A ring of 17 squares around 1/2 of a flux quantum

· A · · · · ·
· B C D E · ·
F G ○ ○ H I J
· K L ○ M · ·
· N O P Q · ·

A flux f = 1/2 threads the hole ○, and the lettered unit squares are field-free, with Neumann walls. Bound the lowest eigenvalue λ₁ of the continuum magnetic Laplacian.

Bounds, including those on the difference between two levels, are rounded outwards (lower ones down, upper ones up). Gaps and that difference come from the printed bounds.

For an upper bound, let ψ have constant modulus, and let its phase change only across the strips from the hole to the outside: C, D, M and P of length 1; FG, KL and LO of length 2; HIJ of length 3. They cross at right angles in L, and add like resistors, to Σ1/length = 35/6, so λ₁ ≤ π²/(17×35/6) ≤ 0.0996.

From below, split ψ into its means on the squares and a remainder, which costs at least π². That gives 1/λ₁ ≤ 1/a + 1/π², where a is the lowest level of the squares' graph Laplacian, with the phase π on OP. Less 0.0477, that matrix has these Gaussian pivots:

square | neighbours | diagonal | pivot
A | B | 0.9523 | 0.952
B | A C G | 2.9523 | 1.902
C | B D | 1.9523 | 1.427
D | C E | 1.9523 | 1.251
E | D H | 1.9523 | 1.153
F | G | 0.9523 | 0.952
G | B F K | 2.9523 | 0.999
H | E I M | 2.9523 | 2.020
I | H J | 1.9523 | 1.457
J | I | 0.9523 | 0.266
K | G L N | 2.9523 | 1.880
L | K O | 1.9523 | 1.420
M | H Q | 1.9523 | 0.798
N | K O | 1.9523 | 1.168
O | L N P | 2.9523 | 0.553
P | O Q | 1.9523 | 0.144
Q | M P | 1.9523 | 0.0022

All 17 are positive, so a > 0.0477 and λ₁ ≥ 0.0474. On Crouzeix–Raviart triangles of diameter h:

h | edges | Liu's bound | linear Ritz | gap/Ritz | time
1 | 118 | 0.0526 | 0.0663 | 21% | 20 ms
1/2 | 440 | 0.0560 | 0.0615 | 8.9% | 20 ms
1/4 | 1696 | 0.0575 | 0.0598 | 3.8% | 40 ms
1/8 | 6656 | 0.05816 | 0.05903 | 1.5% | 0.2 s

Given Liu's bound on a higher level, Lehmann–Goerisch with quartic elements encloses two.

f | graph bound | given | λ₁ | λ₂ | strips' bound
1/10 | 0.00209 | λ₃ ≥ 0.301 | 0.002602 to 0.002603 | 0.1727 to 0.1728 | 6π²/14875 ≤ 0.00399
1/5 | 0.00837 | λ₃ ≥ 0.323 | 0.01036 to 0.01037 | 0.1471 to 0.1472 | 24π²/14875 ≤ 0.0160
3/10 | 0.0186 | λ₃ ≥ 0.344 | 0.02313 to 0.02314 | 0.1177 to 0.1178 | 54π²/14875 ≤ 0.0359
2/5 | 0.0325 | λ₃ ≥ 0.358 | 0.04057 to 0.04058 | 0.08933 to 0.08934 | 96π²/14875 ≤ 0.0637
9/20 | 0.0408 | λ₃ ≥ 0.362 | 0.05069 to 0.05070 | 0.07636 to 0.07637 | 243π²/29750 ≤ 0.0807
1/2 | 0.0474 | λ₃ ≥ 0.363 | 0.05858 to 0.05859 | 0.06752 to 0.06753 | 6π²/595 ≤ 0.0996

At f = 1/2 they avoid crossing by 0.00893 to 0.00895, and the lower quartic state has these probabilities, in percent and uncertified:

   ·  9.8    ·    ·    ·    ·    ·
   ·  9.5  6.3  2.7  0.8    ·    ·
11.6 10.6    ○    ○  0.1 <0.1 <0.1
   · 10.8  9.9    ○  0.8    ·    ·
   · 10.4  8.8  5.3  2.6    ·    ·